Bounds from concavity in the extended Hubbard model on a chain with four-rings and four sites per cell at n = 1

Spin-½ electrons move on an infinite one-dimensional lattice with sites A, B, C and D in each cell. Each cell's bonds, with the far end's cell offset in brackets, are of five types:
  α: A–C
  β: A–D
  γ: B–C
  δ: A–B(1), B–A(1)
  ζ: B–B(1)
Coordination numbers are 4 for A, 5 for B, 2 for C, and 1 for D.

  H = Σ_bonds [−t T_ij + V q_i q_j] + Σ_sites (U/2) q_i²,

with T_ij = Σ_σ (c†_iσ c_jσ + h.c.) and q_i = n_i − 1. Here t = 1, V = −0.5 and U = 4. There is n = 1 electron per site, and e is the ground-state energy per site. What do energy bounds at other values of U prove about w = ⟨∂H/∂U⟩ per site, in any ground state at U = 4?

Bounds on e and w are rounded outwards (lower ones down, upper ones up). Gaps come from the printed numbers.

Here w = 0.125⟨q_i² on A⟩ + 0.125⟨q_i² on B⟩ + 0.125⟨q_i² on C⟩ + 0.125⟨q_i² on D⟩, averaged over equivalent terms. The ground state at U = 4 is a trial state at any other U, so e(U) ≤ e(4) + (U − 4)w. A lower bound at a larger U therefore limits w from below, and one at a smaller U from above.

Lower bounds come from Anderson's argument. In a symmetry-averaged state equivalent terms have equal means, so one cell of H has the same mean as any cluster operator h with the same total coefficient for each type of term. That mean is at least the lowest level of h over all particle numbers, or the sum of these if several clusters share h. The coefficients are optimized on the sites A0 B0 C0 B1 (I) and A0 B0 C0 D0 (II), and then on A0 B0 A1 B1 C1 D1 A2 B2, there with T_ij and S_i·S_j allowed on further pairs (S_i the spin at i), in 8 s a point. Sites are named by position, so B1 is site B of cell 1. Upper bounds are from matrix-product states of bond dimension up to 56. The gap between the two is given relative to the energy that the upper bound gains over uncorrelated sites, filled at random so as to minimize just the on-site terms. These have energy 0.

At U = 4, with sites numbered from 1 as listed, the coefficients on four sites round to
  h on I = −0.94 T_13 − T_23 − 2 T_14 − T_24 + 1.77 q_1² − 0.34 q_2² + 2.34 q_4² + 2 q_3² − 0.27 q_1 q_3 − 0.5 q_2 q_3 − q_1 q_4 − 0.5 q_2 q_4.
  h on II = −0.06 T_13 − T_14 + 0.23 q_1² + 2 q_4² − 0.23 q_1 q_3 − 0.5 q_1 q_4.
With 0, 1, 2, … electrons the lowest levels are about 3.50, 0.33, −2.40, −3.39, −3.527, −3.39, −2.40, 0.33, 3.50 on I; 1.50, −0.41, −1.064, −1.064, −1.064, −1.064, −1.064, −0.41, 1.50 on II. The proved minima give e ≥ [−3.5271 − 1.0637]/4 ≥ −1.148. A separate certificate, not shown, has less rounded coefficients, and its own minima over all particle numbers give −1.147.

At U = 8, the coefficients on four sites round to
  h on I = −0.93 T_13 − T_23 − 2 T_14 − T_24 + 3.71 q_1² − 0.36 q_2² + 4.36 q_4² + 4 q_3² − 0.33 q_1 q_3 − 0.5 q_2 q_3 − q_1 q_4 − 0.5 q_2 q_4.
  h on II = −0.07 T_13 − T_14 + 0.29 q_1² + 4 q_4² − 0.17 q_1 q_3 − 0.5 q_1 q_4.
The levels are about 9.38, 4.34, 0.16, −2.41, −2.521, −2.41, 0.16, 4.34, 9.38 on I; 3.62, −0.12, −0.732, −0.732, −0.732, −0.732, −0.732, −0.12, 3.62 on II. The proved minima give e ≥ [−2.5214 − 0.7322]/4 ≥ −0.814.

The table's other lower bounds, including all those on 8 sites, come from separate certificates that are not shown. Unless stated otherwise, what follows uses the better lower bound in each row.
U | lower bound, 4 sites | lower bound, 8 sites | upper bound | gap
0 | −1.778 | −1.361 | – | –
1 | −1.578 | −1.101 | – | –
2 | −1.410 | −0.928 | −0.885 | 4.9%
3 | −1.268 | −0.795 | – | –
4 | −1.147 | −0.689 | −0.635 | 8.5%
6 | −0.956 | −0.536 | – | –
8 | −0.814 | −0.433 | −0.387 | 12%
12 | −0.619 | −0.307 | – | –
16 | −0.495 | −0.235 | – | –

The chords from U = 4 are:
  to 0: w ≤ (−0.635 + 1.361)/4 ≤ 0.182
  to 1: w ≤ (−0.635 + 1.101)/3 ≤ 0.156
  to 2: w ≤ (−0.635 + 0.928)/2 ≤ 0.147
  to 3: w ≤ (−0.635 + 0.795) ≤ 0.160
  to 6: w ≥ (−0.536 + 0.635)/2 ≥ 0.049
  to 8: w ≥ (−0.433 + 0.635)/4 ≥ 0.050
  to 12: w ≥ (−0.307 + 0.635)/8 ≥ 0.041
  to 16: w ≥ (−0.235 + 0.635)/12 ≥ 0.033
So 0.050 ≤ w ≤ 0.147, from U = 8 and 2. The trial state has 0.096 (uncertified). With four sites the range is 0.011 to 0.286. The short chord to 6 is not the best, and over so small a step the gap 0.054 amounts to 0.027 in w.

At U = 2 the best chords go to 4 and 1: w ≥ (−0.689 + 0.885)/2 ≥ 0.098 and w ≤ (−0.885 + 1.101) ≤ 0.216, against 0.158 in the trial state.
At U = 8 the best chords go to 12 and 6: w ≥ (−0.307 + 0.387)/4 ≥ 0.020 and w ≤ (−0.387 + 0.536)/2 ≤ 0.075, against 0.039 in the trial state.
Thus w falls by at least 0.023 from U = 2 to 8. Concavity also fills in the table: e(5) is at least the average of −0.689 and −0.536, so at least −0.613, and at most −0.635 + 1 × (0.147) ≤ −0.488.